A quantum dot of 15 unit cubes in three layers

Layer 1:
· A · ·
B C · ·
D E · ·
· · · ·

Layer 2:
· · · ·
· · · ·
F G H ·
I · · ·

Layer 3:
· · · ·
· · J ·
K L M N
· O · ·

Layers are stacked along z, with x to the right and y up the page. Bound the lowest eigenvalue λ of the continuum −∇² in the union of A to O, with ψ = 0 on its surface. Is the seven-point finite-difference eigenvalue a bound here?

Bounds are rounded outwards (lower ones down, upper ones up). Gaps come from the printed bounds.

Enlarging the dot lowers λ, so the enclosing 4×4×3 box gives λ ≥ π²(1/16 + 1/16 + 1/9) ≥ 2.330. The ball of the same volume 15, with a radius just under 1.5300, lies lower too (Faber–Krahn), so λ ≥ π²/1.5300² ≥ 4.216. Along a wall-to-wall chord of length ℓ, the kinetic energy is at least π²/ℓ² per unit probability. Summed over the axis-parallel chords through a point, 1/ℓ² is 1/16 + 1/9 + 1/4 = 61/144 in L; 1/9 + 1/9 + 1/4 = 17/36 in E and F; 1/16 + 1/4 + 1/4 = 9/16 in M; 1/9 + 1/4 + 1/4 = 11/18 in D; 1/16 + 1/9 + 1 = 169/144 in K; 1/9 + 1/9 + 1 = 11/9 in G; and no less in A, B, C, H, I, J, N and O. So λ ≥ 61π²/144 ≥ 4.180.

A plane section, which costs at least its own lowest level (certified separately), can replace two of the chords. Each cube then pays for its section and for the chord normal to it.

normal | sections and their lower bounds | a cheapest cube | λ ≥
x | BDFIK 7.68; ACEGLO 8.91; HJM 9.58; N 19.73 | K: 7.68 + π²/16 | 8.29
y | DEFGHKLMN 2.69; BC 12.33; A, I, J, O 19.73 | E: 2.69 + π²/9 | 3.78
z | ABCDE 4.69; JKLMNO 7.26; FGHI 9.35 | D: 4.69 + π²/9 | 5.78

The inscribed 2×1×3 box DEFGKL gives λ ≤ 49π²/36 ≤ 13.44. A better trial state mixes the normalized ground states of four boxes, each extended by zero: u₁ on DEFGKL (2×1×3, level 13.44), u₂ on FGHKLM (3×1×2, level 13.44), u₃ on BCDE (2×2×1, level 14.81) and u₄ on FI (1×2×1, level 22.21). Where they overlap, (∫uᵢuⱼ, ∫∇uᵢ·∇uⱼ) is (0.656, 7.92) for u₁u₂; (0.214, 1.30) for u₁u₃; (0.258, 1.56) for u₁u₄; (0.129, 0.779) for u₂u₄. These are rounded to the safe side, and ψ = 10u₁ + 3u₂ + 5u₃ + 2u₄ has ∫ψ² ≥ 210.628 and ∫|∇ψ|² ≤ 2600.998, so λ ≤ 12.35.

Hersch's method gives each shared face its own number p, and adds p∫ψ² over that face to the energy on one side and −p∫ψ² on the other, which changes nothing in total. Each cube then separates into intervals with these Robin coefficients at their ends (∞ at walls), and λ is at least the lowest cube's level. The table gives each interval's two coefficients and its ground state, with rounded constants and coordinates measured within the cube, and adds up the exact levels, each rounded down.

cube | x ends: ground state | y | z | level ≥
A | (∞, ∞): sin(πx) | (−3.1, ∞): sinh(3.09(1−y)) | (∞, ∞): sin(πz) | 9.86 − 9.54 + 9.86 = 10.18
B | (∞, −0.1): sin(1.50x) | (−1.6, ∞): sinh(1.43(1−y)) | (∞, ∞): sin(πz) | 2.26 − 2.04 + 9.86 = 10.08
C | (0.1, ∞): sin(1.63(1−x)) | (−1.6, 3.1): sinh(1.55(1−y) + 0.55) | (∞, ∞): sin(πz) | 2.66 − 2.42 + 9.86 = 10.10
D | (∞, 0): sin(πx/2) | (∞, 1.6): sin(2.20y) | (∞, 0.1): sin(1.63z) | 2.46 + 4.83 + 2.66 = 9.95
E | (0, ∞): cos(πx/2) | (∞, 1.6): sin(2.20y) | (∞, 0.1): sin(1.63z) | 2.46 + 4.83 + 2.66 = 9.95
F | (∞, 0.4): sin(1.79x) | (3.1, ∞): sin(2.47(1−y)) | (−0.1, 1.1): cos(0.812z + 0.12) | 3.20 + 6.09 + 0.65 = 9.94
G | (−0.4, 1.3): sin(0.539(1−x) + 0.39) | (∞, ∞): sin(πy) | (−0.1, −0.1): cosh(0.451z − 0.23) | 0.29 + 9.86 − 0.21 = 9.94
H | (−1.3, ∞): sinh(0.978(1−x)) | (∞, ∞): sin(πy) | (∞, −0.6): sin(1.05z) | −0.96 + 9.86 + 1.10 = 10.00
I | (∞, ∞): sin(πx) | (∞, −3.1): sinh(3.09y) | (∞, ∞): sin(πz) | 9.86 − 9.54 + 9.86 = 10.18
J | (∞, ∞): sin(πx) | (−3.1, ∞): sinh(3.09(1−y)) | (∞, ∞): sin(πz) | 9.86 − 9.54 + 9.86 = 10.18
K | (∞, −0.8): sin(0.759x) | (∞, ∞): sin(πy) | (−1.1, ∞): sinh(0.553(1−z)) | 0.57 + 9.86 − 0.31 = 10.12
L | (0.8, 0.6): cos(1.12x − 0.62) | (3.1, ∞): sin(2.47(1−y)) | (0.1, ∞): sin(1.63(1−z)) | 1.24 + 6.09 + 2.66 = 9.99
M | (−0.6, 3.1): sin(0.588(1−x) + 0.19) | (∞, 3.1): sin(2.47y) | (0.6, ∞): sin(1.88(1−z)) | 0.34 + 6.09 + 3.53 = 9.96
N | (−3.1, ∞): sinh(3.09(1−x)) | (∞, ∞): sin(πy) | (∞, ∞): sin(πz) | −9.54 + 9.86 + 9.86 = 10.18
O | (∞, ∞): sin(πx) | (∞, −3.1): sinh(3.09y) | (∞, ∞): sin(πz) | 9.86 − 9.54 + 9.86 = 10.18

Hence λ ≥ 9.94, set by F and G, which beats the planes' 8.29. Subdividing tightens this. Each row below uses the optimal p on its grid for the lower bound, and Rayleigh–Ritz with piecewise triquadratic functions for the upper one. Graded parts grow as 1:3:5 from both ends.

parts per side | numbers p | functions | lower | upper | gap/upper | time
1 | 18 | 37 | 9.99 | 11.41 | 12% | 20 ms
2 equal | 252 | 579 | 10.36 | 11.21 | 7.6% | 60 ms
4 equal | 2448 | 6055 | 10.71 | 11.11 | 3.6% | 0.7 s
4 graded | 2448 | 6055 | 10.81 | 11.09 | 2.5% | 0.7 s
6 graded | 8748 | 22187 | 10.93 | 11.07 | 1.3% | 5.1 s

On a box, the seven-point Laplacian always underestimates λ. On this region it gives, in floating point:

spacing | inner points | eigenvalue | verdict
1/2 | 37 | 10.41 | too low
1/3 | 200 | 11.00 | inside the enclosure
1/4 | 579 | 11.13 | too high
1/6 | 2345 | 11.17 | too high
1/8 | 6055 | 11.16 | too high

It errs on both sides, so it is no bound of either kind.